Two-electron density-matrix bounds for H₃GeAlH₂, (8e, 9o)

The model geometry is Cs, with these bond lengths in Å: Al–Ge 2.48; Al–H1 1.59; Al–H2 1.59; Ge–H3, Ge–H4 1.54; Ge–H5 1.54. Angles: H5–Ge–Al 114°, H3–Ge–Al 111°, H1–Al–Ge 120°, H2–Al–Ge 121°. Dihedrals: H3–Ge–Al–H1 59°, H5–Ge–Al–H1 180°, H2–Al–Ge–H5 0°. H is the Coulomb Hamiltonian of 8 electrons in the 9 natural orbitals of a ¹A′ CASSCF/cc-pVDZ solution, with 21 inner orbitals (16 a′, 5 a″) kept full. This finite model is defined by its integrals in double precision, and its lower bounds say nothing about the continuum.

Orbitals (Cs labels; main atomic weights; outer means beyond the valence shells):
1 (a′): σ(Al–H, Ge–H); H3/H4 1s 28%, H2 1s 19%, Ge 4p 17%
2 (a′): σ(Al–H2); H2 1s 28%, H3/H4 1s 23%, Ge 4p 17%
3 (a″): σ(Ge–H3, Ge–H4); H3/H4 1s 56%, Ge 4p 43%
4 (a′): σ(Al–H1); H1 1s 50%, Al 3p 35%
5 (a′): σ*(Al–Ge, Al–H, Ge–H); Al 3s 27%, H2 1s 19%, H3/H4 1s 18%
6 (a′): σ*(Al–H, Ge–H); H3/H4 1s 26%, Ge 4p 19%, Al 3s 13%
7 (a″): σ*(Ge–H3, Ge–H4); Ge 4p 51%, H3/H4 1s 41%
8 (a′): σ*(Al–H); Al 3p 53%, H1 1s 19%
9 (a″): outer

The determinant Φ with occupations |222200000⟩ lies at −2320.1377 hartree. E is H's lowest singlet eigenvalue, in millihartree (mEh) from there, and −E will be called the correlation energy. How closely does each positivity condition bound E, and what does it forbid?

Energy bounds are rounded outwards (lower ones down, upper ones up). The gaps and percentages that follow come from the printed numbers, and are rounded down where marked ≥.

⟨H⟩ is linear in the one- and two-electron density matrices (the moments), so its minimum under conditions that every state obeys is a lower bound, here certified in interval arithmetic. The minimizing moments are called the optimum. With annihilators a, occupations n = a†a and their total N, ⟨B†B⟩ ≥ 0 for any linear combination B of monomials aa (D), a†a† (Q) or a†a (G). For aaa (T1) or a†aa (T2), the three-electron terms cancel in ⟨B†B + BB†⟩ ≥ 0. The moments are spin-invariant, and obey the sum rules ⟨X(N − 8)⟩ = ⟨XS_z⟩ = 0 for X = 1 or a†a. So the 8 electrons form 10 singlet and 18 triplet pairs, and the 10 holes 15 and 30. The 918 distinct moments fill blocks of these sizes.
operators | A′ | A″
D, Q, spin 0 | 27 | 18
D, Q, spin 1 | 18 | 18
G, spin 0 | 45 | 36
G, spin 1 | 45 | 36
T1, spin 1/2 | 124 | 116
T1, spin 3/2 | 38 | 46
T2, spin 1/2 | 378 | 351
T2, spin 3/2 | 162 | 162

H couples Φ by V = 77 mEh to a function with occupations |220200200⟩ that lies Δ = 1307 above it, so those two alone reach about Δ/2 − √(V² + Δ²/4) = −4.5. Full CI (2,688 ¹A′ functions) gives a state Ψ with the leading weights |222200000⟩ 0.953, |220200200⟩ 0.0038, |121201100⟩ 0.0030, |211201100⟩ 0.0027, |112211000⟩ 0.0027, |222000002⟩ 0.0025 and occupations 1.981, 1.978, 1.974, 1.971, 0.028, 0.024, 0.021, 0.016, 0.007. Ψ proves E ≤ −62.3602 and is numerically exact, so a lower bound's gap to that is its own slack. Among cheaper upper bounds, CISD (123 functions) gives −60.2, CISDT (545 functions) gives −60.3 and CISDTQ (1,401 functions) gives −62.334.

In the ladder, Pauli caps each spin orbital at one electron. An eigenvalue is the least value of a condition's mean square over B with coefficients of norm 1, and the last column has those below −10⁻⁵ of the next two conditions, at each optimum.
conditions | E ≥ | gap | gap over −E | seconds | eigenvalues
D | −2806 | 2743.6398 | 4400% | 0.3 | Q −3.0, G −12
D+Pauli | −2575 | 2512.6398 | 4029% | 0.3 | Q −1.0, G −6.0
DQ | −112.4 | 50.0398 | 80% | 0.4 | G −0.41, T1 −0.084
DG | −64.227 | 1.8668 | 3.0% | 0.5 | Q −0.017, T1 −0.018
DQG | −63.621 | 1.2608 | 2.0% | 0.5 | T1 −0.0028, T2 −0.0072
DQG+T1 | −62.5482 | 0.1880 | 0.30% | 1.3 | T2 −0.0026
DQG+T2 | −62.3645 | 0.0043 | 0.0069% | 11 | –
DQG+T1+T2 | −62.3645 | 0.0043 | 0.0069% | 12 | –

D alone lets orbital 2 [σ(Al–H2)] hold 3.91 electrons, and Pauli closes 8.4% of the D gap.

The D+Pauli optimum violates Q, for example on orbital 4 [σ(Al–H1)]. For B = a†₄↑a†₄↓, B†B = (1−n₄↑)(1−n₄↓) = 1 − n₄↑ − n₄↓ + n₄↑n₄↓ has the mean 0.011 in Ψ, but −0.935 in that optimum. In all, Q closes 98% of the D+Pauli gap. Imposing this inequality alone gives E ≥ −2275, or 12% of the gain from Q.

The DQ optimum violates G, for example on orbitals 3 [σ(Ge–H3, Ge–H4)] and 4 [σ(Al–H1)]. For B = a†₄↑a₃↑, B†B = n₃↑(1−n₄↑) = n₃↑ − n₃↑n₄↑ has the mean 0.014 in Ψ, but −0.030 in that optimum. In all, G closes 97% of the DQ gap. Imposing this inequality alone gives E ≥ −112.0, or 0.8% of the gain from G. All of G on these 2 orbitals gives E ≥ −111.9, or 1.0% of that gain.

The DG optimum violates Q, for example on orbitals 2 [σ(Al–H2)], 3 [σ(Ge–H3, Ge–H4)] and 7 [σ*(Ge–H3, Ge–H4)]. Take B₁ = a†₇↑a†₇↓, B₂ = a†₃↑a†₃↓ and B₃ = a†₂↑a†₂↓.
rounded mean of | Ψ | DG
B₁†B₁ = (1−n₇↑)(1−n₇↓) = 1 − n₇↑ − n₇↓ + n₇↑n₇↓ | 0.9844 | 0.9854
B₂†B₂ = (1−n₃↑)(1−n₃↓) = 1 − n₃↑ − n₃↓ + n₃↑n₃↓ | 0.0078 | 0.0069
B₃†B₃ = (1−n₂↑)(1−n₂↓) = 1 − n₂↑ − n₂↓ + n₂↑n₂↓ | 0.0038 | 0.0023
B₁†B₂ = a₇↓a₇↑a†₃↑a†₃↓ = a†₃↑a†₃↓a₇↓a₇↑ | −0.0621 | −0.0728
B₁†B₃ = a₇↓a₇↑a†₂↑a†₂↓ = a†₂↑a†₂↓a₇↓a₇↑ | −0.0172 | −0.0242
B₂†B₃ = a₃↓a₃↑a†₂↑a†₂↓ = a†₂↑a†₂↓a₃↓a₃↑ | 0.0027 | −0.0040
For B = B₁ + 7B₂ + 7B₃, the last column gives ⟨B†B⟩ = 0.9854 + 49×0.0069 + 49×0.0023 − 14×0.0728 − 14×0.0242 − 98×0.0040 = −0.3138, against 0.7072 in Ψ. In all, Q closes 32% of the DG gap. Imposing this 3×3 block alone gives E ≥ −64.224, or 0.5% of the gain from Q. All of Q on these 3 orbitals gives E ≥ −64.223, or 0.7% of that gain.

The DQG optimum violates T1, for example on orbitals 3 [σ(Ge–H3, Ge–H4)], 5 [σ*(Al–Ge, Al–H, Ge–H)], 6 [σ*(Al–H, Ge–H)] and 7 [σ*(Ge–H3, Ge–H4)]. Take B₁ = a₇↑a₆↑a₃↓ and B₂ = a₇↑a₅↑a₃↓ (braces are anticommutators).
rounded mean of | Ψ | DQG
{B₁†, B₁} = n₃↓n₆↑n₇↑ + (1−n₃↓)(1−n₆↑)(1−n₇↑) = 1 − n₃↓ − n₆↑ − n₇↑ + n₃↓n₆↑ + n₃↓n₇↑ + n₆↑n₇↑ | 0.0026 | 0.0023
{B₂†, B₂} = n₃↓n₅↑n₇↑ + (1−n₃↓)(1−n₅↑)(1−n₇↑) | 0.0037 | 0.0018
{B₁†, B₂} = [n₃↓n₇↑ − (1−n₃↓)(1−n₇↑)]a†₆↑a₅↑ = −(1 − n₃↓ − n₇↑)a†₆↑a₅↑ | 0.0029 | 0.0027
In the last column the cross term's size exceeds the Cauchy–Schwarz limit √(0.0023×0.0018) = 0.0020. For B = B₁ − B₂, ⟨B†B + BB†⟩ = 0.0023 + 0.0018 − 2×0.0027 = −0.0013, against 0.0005 in Ψ. In all, T1 closes 85% of the DQG gap. Imposing this 2×2 block alone gives E ≥ −63.597, or 2.2% of the gain from T1. All of T1 on these 4 orbitals gives E ≥ −63.576, or 4.2% of that gain.

The DQG optimum violates T2, for example on orbitals 1 [σ(Al–H, Ge–H)], 2 [σ(Al–H2)] and 3 [σ(Ge–H3, Ge–H4)]. Take B₁ = a†₃↓a₃↑a₂↑ and B₂ = a†₃↓a₃↑a₁↑.
rounded mean of | Ψ | DQG
{B₁†, B₁} = n₂↑n₃↑(1−n₃↓) + (1−n₂↑)(1−n₃↑)n₃↓ = n₃↓ + n₂↑n₃↑ − n₂↑n₃↓ − n₃↑n₃↓ | 0.00279 | 0.00189
{B₂†, B₂} = n₁↑n₃↑(1−n₃↓) + (1−n₁↑)(1−n₃↑)n₃↓ | 0.00237 | 0.00124
{B₁†, B₂} = [n₃↑(1−n₃↓) − (1−n₃↑)n₃↓]a†₂↑a₁↑ = (n₃↑ − n₃↓)a†₂↑a₁↑ | 0.00251 | 0.00187
In the last column the cross term's size exceeds the Cauchy–Schwarz limit √(0.00189×0.00124) = 0.00153. For B = B₁ − B₂, ⟨B†B + BB†⟩ = 0.00189 + 0.00124 − 2×0.00187 = −0.00061, against 0.00014 in Ψ. In all, T2 closes 99.7% of the DQG gap. Imposing this 2×2 block alone gives E ≥ −63.610, or 0.9% of the gain from T2. All of T2 on these 3 orbitals gives E ≥ −63.609, or 1.0% of that gain.

The DQG+T1 optimum violates T2, for example on orbitals 6 [σ*(Al–H, Ge–H)] and 9 [outer]. For B = a†₉↓a₉↑a₆↓, {B†, B} = n₆↓n₉↑(1−n₉↓) + (1−n₆↓)(1−n₉↑)n₉↓ = n₉↓ + n₆↓n₉↑ − n₆↓n₉↓ − n₉↑n₉↓ has the mean 0.00004 in Ψ, but −0.00009 in that optimum. In all, T2 closes 98% of the DQG+T1 gap. Imposing this inequality alone gives E ≥ −62.5480, or 0.1% of the gain from T2. All of T2 on these 2 orbitals gives E ≥ −62.5479, or 0.2% of that gain.

The optima's moments, here and above, are uncertified. In this selection, n with no arrow counts both spins, and S is an orbital's spin.
rounded mean of | Ψ | DQG+T1+T2 | DQG+T1 | DQG | DQ
n₁ | 1.981 | 1.981 | 1.981 | 1.980 | 1.946
n₂ | 1.978 | 1.978 | 1.978 | 1.977 | 1.943
n₃ | 1.974 | 1.974 | 1.974 | 1.975 | 1.943
n₄ | 1.971 | 1.971 | 1.971 | 1.971 | 1.945
n₅ | 0.028 | 0.028 | 0.028 | 0.027 | 0.056
n₆ | 0.024 | 0.024 | 0.024 | 0.023 | 0.055
n₇ | 0.021 | 0.021 | 0.021 | 0.023 | 0.056
n₈ | 0.016 | 0.016 | 0.016 | 0.016 | 0.031
n₉ | 0.007 | 0.007 | 0.007 | 0.008 | 0.025
a†₇↑a†₇↓a₃↓a₃↑ | −0.062 | −0.062 | −0.062 | −0.071 | −0.124
a†₉↑a†₉↓a₄↓a₄↑ | −0.050 | −0.050 | −0.050 | −0.049 | −0.095
a†₈↑a†₈↓a₄↓a₄↑ | −0.045 | −0.045 | −0.046 | −0.050 | −0.086
S₅·S₆ | −0.005 | −0.005 | −0.004 | −0.004 | 0.015
S₅·S₈ | −0.005 | −0.005 | −0.005 | −0.004 | −0.007

So −62.3645 ≤ E ≤ −62.3602. CISD provably holds at least 60.2/63.621 ≥ 94.6% of the correlation energy by DQG, and 60.2/62.3645 ≥ 96.5% by DQG+T1+T2.